A sum of squares for free fermions on the complete graph of five sites

The c are fermion operators, and n = c†c. There are N particles. Enclose the lowest eigenvalue E₀ of
  (a) H = −(c†₁c₂ + 2c†₁c₃ + 2c†₁c₄ + c†₁c₅ + 2c†₂c₃ + 2c†₂c₄ + c†₂c₅ + c†₃c₄ + c†₃c₅ + c†₄c₅ + h.c.); N = 2
  (b) H = (2c†₁c₂ + 2c†₁c₃ + 2c†₁c₄ + 2c†₁c₅ + 2c†₂c₃ + 2c†₂c₄ + 2c†₂c₅ − 3c†₃c₄ − 3c†₃c₅ + 2c†₄c₅ + h.c.); N = 2

Bounds are rounded outwards (lower ones down, upper ones up). Unless stated otherwise, percentages come from the rounded numbers as printed.

(a) The aim is to write the energy as a constant plus squares A†A, whose means cannot be negative. H is unchanged by complex conjugation and the site permutations (1 3 2 4) and (1 2). Average the ground state over the group that these generate, and write ≃ between operators that then have equal means. Then H ≃ −4c†₁c₂ − 16c†₁c₃ − 8c†₁c₅. Take
  A₁ = c₁ + c₂ − c₃ − c₄
    A₁†A₁ = n₁ + n₂ + n₃ + n₄ + (c†₁c₂ − c†₁c₃ − c†₁c₄ − c†₂c₃ − c†₂c₄ + c†₃c₄ + h.c.) ≃ 4n₁ + 4c†₁c₂ − 8c†₁c₃
  A₂ = 3c†₁ + 3c†₂ + 3c†₃ + 3c†₄ + 2c†₅
    A₂†A₂ = 40 − 9n₁ − 9n₂ − 9n₃ − 9n₄ − 4n₅ − (9c†₁c₂ + 9c†₁c₃ + 9c†₁c₄ + 6c†₁c₅ + 9c†₂c₃ + 9c†₂c₄ + 6c†₂c₅ + 9c†₃c₄ + 6c†₃c₅ + 6c†₄c₅ + h.c.) ≃ 40 − 36n₁ − 4n₅ − 36c†₁c₂ − 72c†₁c₃ − 48c†₁c₅
  (Σn − 2) ≃ −2 + 4n₁ + n₅, whose mean is 0
Let W = 3A₁†A₁ + A₂†A₂ + 6(Σn − 2), and compare it with the energy term by term:
operator | coefficient in W | in 6H
c†₁c₂ | 3·4 − 36 = −24 | −24
c†₁c₃ | 3·(−8) − 72 = −96 | −96
c†₁c₅ | −48 | −48
n₁ | 3·4 − 36 + 6·4 = 0 | 0
n₅ | −4 + 6 = 2 | 0
1 | 40 + 6·(−2) = 28 | 0
So 6H ≃ W − 28 − 2n₅. As ⟨W⟩ ≥ 0 and products of n's have means in [0, 1] and the other terms in [−½, ½], E₀ ≥ (−28 − 2)/6 = −5.

For an upper bound, take the state (unnormalized; a ket lists its sites' occupations, and its own creation operators stand in the order of those sites):
  |10001⟩ + |01001⟩ + |00101⟩ + |00011⟩ on sites 1, 2, 3, 4 and 5, with ⟨c†₁c₂⟩ = ⟨c†₁c₃⟩ = ⟨c†₁c₄⟩ = ⟨c†₂c₃⟩ = ⟨c†₂c₄⟩ = ⟨c†₃c₄⟩ = 1/4, ⟨c†₁c₅⟩ = ⟨c†₂c₅⟩ = ⟨c†₃c₅⟩ = ⟨c†₄c₅⟩ = 0
This gives −20·(1/4) = −5 from the hopping. So ⟨H⟩ = −5. The bounds meet, so E₀ = −5.

(b) H is unchanged by complex conjugation and the site permutations (1 2) and (4 5). Average the ground state over the group that these generate, and write ≃ between operators that then have equal means. Then H ≃ 4c†₁c₂ + 8c†₁c₃ + 16c†₁c₄ − 12c†₃c₄ + 4c†₄c₅. Take
  A₁ = 2c₁ + 2c₂ − 3c₃ + 4c₄ + 4c₅
    A₁†A₁ = 4n₁ + 4n₂ + 9n₃ + 16n₄ + 16n₅ + (4c†₁c₂ − 6c†₁c₃ + 8c†₁c₄ + 8c†₁c₅ − 6c†₂c₃ + 8c†₂c₄ + 8c†₂c₅ − 12c†₃c₄ − 12c†₃c₅ + 16c†₄c₅ + h.c.) ≃ 8n₁ + 9n₃ + 32n₄ + 8c†₁c₂ − 24c†₁c₃ + 64c†₁c₄ − 48c†₃c₄ + 32c†₄c₅
  A₂ = c₁ + c₂ + c₃
    A₂†A₂ = n₁ + n₂ + n₃ + (c†₁c₂ + c†₁c₃ + c†₂c₃ + h.c.) ≃ 2n₁ + n₃ + 2c†₁c₂ + 4c†₁c₃
  A₃ = 2c†₁ + 2c†₂ − 3c†₃ − 2c†₄ − 2c†₅
    A₃†A₃ = 25 − 4n₁ − 4n₂ − 9n₃ − 4n₄ − 4n₅ − (4c†₁c₂ − 6c†₁c₃ − 4c†₁c₄ − 4c†₁c₅ − 6c†₂c₃ − 4c†₂c₄ − 4c†₂c₅ + 6c†₃c₄ + 6c†₃c₅ + 4c†₄c₅ + h.c.) ≃ 25 − 8n₁ − 9n₃ − 8n₄ − 8c†₁c₂ + 24c†₁c₃ + 32c†₁c₄ − 24c†₃c₄ − 8c†₄c₅
  (Σn − 2) ≃ −2 + 2n₁ + n₃ + 2n₄, whose mean is 0
Let W = A₁†A₁ + 12A₂†A₂ + A₃†A₃ − 12(Σn − 2):
operator | in W | in 6H
c†₁c₂ | 8 + 12·2 − 8 = 24 | 24
c†₁c₃ | −24 + 12·4 + 24 = 48 | 48
c†₁c₄ | 64 + 32 = 96 | 96
c†₃c₄ | −48 − 24 = −72 | −72
c†₄c₅ | 32 − 8 = 24 | 24
n₁ | 8 + 12·2 − 8 − 12·2 = 0 | 0
n₃ | 9 + 12 − 9 − 12 = 0 | 0
n₄ | 32 − 8 − 12·2 = 0 | 0
1 | 25 − 12·(−2) = 49 | 0
So 6H ≃ W − 49. As ⟨W⟩ ≥ 0, E₀ ≥ −49/6 ≥ −8.1667.

For an upper bound, take the state:
  7|11000⟩ − 6|10100⟩ − 4|10010⟩ − 4|10001⟩ + 6|01100⟩ + 4|01010⟩ + 4|01001⟩ on sites 1, 2, 3, 4 and 5, with ⟨c†₁c₂⟩ = −68/185, ⟨c†₁c₃⟩ = ⟨c†₂c₃⟩ = −42/185, ⟨c†₁c₄⟩ = ⟨c†₁c₅⟩ = ⟨c†₂c₄⟩ = ⟨c†₂c₅⟩ = −28/185, ⟨c†₃c₄⟩ = ⟨c†₃c₅⟩ = 48/185, ⟨c†₄c₅⟩ = 32/185
This gives 4·(−68/185) + 8·(−42/185) + 16·(−28/185) − 12·(48/185) + 4·(32/185) = −1504/185 from the hopping. So ⟨H⟩ = −1504/185 ≤ −8.1297.

Hence −8.1667 ≤ E₀ ≤ −8.1297, a gap of 0.46% of the energy that the trial state gains by hopping (8.130). Numerically (uncertified) E₀ ≈ −8.1323, so the lower bound has 93% of the slack. Of the unrounded lower bound's slack in the ground state, in shares rounded to add up, the squares in turn hold 2%, 38%, 60%.